Vibrational levels v = 0 to 9 of ¹²⁷I⁷⁹Br

The ¹Σ⁺ state of ¹²⁷I⁷⁹Br, not rotating, is modelled in cm⁻¹ on the whole line by

H = −0.7795 d²/dx² + V, V = 22370y² + 300y³ − 300y⁴ − 300y⁵ + 2700y⁶, y = 1 − e⁻ˣ < 1.

Here x = 1.5(r − 2.496) for a bond length r in Å, and the reduced mass 48.659 u gives the kinetic coefficient K = 0.7795. V was fitted to CCSD(T)/def2-TZVPP energies from 2.30 to 2.80 Å (rms error 0.4 cm⁻¹ about its unrounded minimum) and made to keep a single well outside that range; the rounded numbers define H.

Enclose the eigenvalues E₀ < … < E₉. Could a single Morse curve have these 10 levels? All claims are about this model, not about experiment.

Bounds, including derived ones and any figure marked "at least", are rounded outwards (lower ones down, upper ones up). Unless stated otherwise, widths and differences come from the printed numbers.

A lower bound on E₉ from a trial function needs one on E₁₀ first. The Morse curve M = 22370(y + 0.0006)² − 4 lies under V, since V − M ≈ 3.992 − 26.84y + 300y³ − 300y⁴ − 300y⁵ + 2700y⁶ is never negative for y ≤ 1 (Sturm's theorem). Its levels, 264.2601(v + ½) − 0.7795(v + ½)² − 4, are lower bounds by the min–max principle: E₀ ≥ 127.9, E₁ ≥ 390.6, E₂ ≥ 651.7, E₃ ≥ 911.3, E₄ ≥ 1169.3, E₅ ≥ 1425.8, E₆ ≥ 1680.7, E₇ ≥ 1934.1, E₈ ≥ 2185.8, E₉ ≥ 2436.1 and E₁₀ ≥ 2684.7.

As trial functions take φ_v = exp(−(168.97 − v)x − 169.4e⁻ˣ) L_v^(337.94 − 2v)(338.8e⁻ˣ), with L a Laguerre polynomial. They are the eigenfunctions of a Morse curve close to 22369(y + 0.000413)², and their mean energies ε and variances σ² are rational. Kato's inequalities, ε − σ²/(β − ε) ≤ E_v ≤ ε + σ²/(ε − α) for E_(v−1) ≤ α < ε < β ≤ E_(v+1), pass each level's best bound so far to its neighbour. Going down, the first step is 2439.62693 − 3.7568/(2684.7 − 2439.62693) for E₉. Going up from E₀ ≤ 131.8546, the first step is 394.40088 + 1.827/262.54628 for E₁.

v | ε | σ² | lower | upper
0 | 131.85454 | 0.7540 | 131.8516 | 131.8546
1 | 394.40088 | 1.827 | 394.3938 | 394.4079
2 | 655.39923 | 2.186 | 655.3908 | 655.4077
3 | 914.85672 | 2.098 | 914.8485 | 914.8649
4 | 1172.78036 | 1.795 | 1172.7733 | 1172.7874
5 | 1429.17701 | 1.483 | 1429.1711 | 1429.1828
6 | 1684.05344 | 1.349 | 1684.0481 | 1684.0588
7 | 1937.41625 | 1.568 | 1937.4100 | 1937.4225
8 | 2189.27196 | 2.312 | 2189.2627 | 2189.2812
9 | 2439.62693 | 3.7568 | 2439.6116 | 2439.6420

Lehmann's method uses all functions at once: if (H − λ)(H − 2684.7) is negative on a j-dimensional space, at least j levels lie between λ and 2684.7, and as at most 10 lie below that, E_(10−j) > λ. Take exp(−(159.97 + k)x − 169.4e⁻ˣ) for k = 0, …, N − 1, which span φ₀ to φ₉ at N = 10. With Ritz values from above, the widths for some of the levels, in parts per million of the fundamental (262.5 cm⁻¹), are as follows. The first row is the table above, and the others are taken before rounding. Only the first row's time includes optimizing the exponents.

functions | E₀ | E₁ | E₄ | E₇ | E₈ | E₉ | time
one each | 11 | 54 | 54 | 48 | 70 | 120 | 900 ms
N = 10 | <0.001 | <0.001 | 0.0013 | 5.2 | 11 | 42 | 9 ms
N = 14 | <0.001 | <0.001 | <0.001 | 0.0021 | 0.065 | 0.22 | 10 ms
N = 18 | <0.001 | <0.001 | <0.001 | <0.001 | <0.001 | <0.001 | 20 ms

For v = 3, 4 and 5, ε is provably below E_v (by up to 0.00068), so the mean alone would have been a false upper bound. The best of these enclosures for ¹²⁷I⁷⁹Br, rounded outwards, are:

v | E_v | E_v − 2E_(v−1) + E_(v−2)
0 | [131.85170, 131.85171] | –
1 | [394.39965, 394.39966] | –
2 | [655.39909, 655.39910] | [−1.54853, −1.54849]
3 | [914.85720, 914.85721] | [−1.54135, −1.54131]
4 | [1172.78104, 1172.78105] | [−1.53429, −1.53425]
5 | [1429.17752, 1429.17753] | [−1.52738, −1.52734]
6 | [1684.05341, 1684.05342] | [−1.52061, −1.52057]
7 | [1937.41536, 1937.41537] | [−1.51396, −1.51392]
8 | [2189.26983, 2189.26984] | [−1.50750, −1.50746]
9 | [2439.62319, 2439.62320] | [−1.50113, −1.50109]

A Morse spectrum has equal second differences, so these levels are not one. Extrapolating it from the lowest three gives 36E₂ − 63E₁ + 28E₀ for v = 9. That lies in [2439.0362, 2439.0376], and is too low by at least 0.58 cm⁻¹.

Gaps and ratios use the printed bounds unless stated. Intermediate decimals and uncertified values are each rounded from full precision.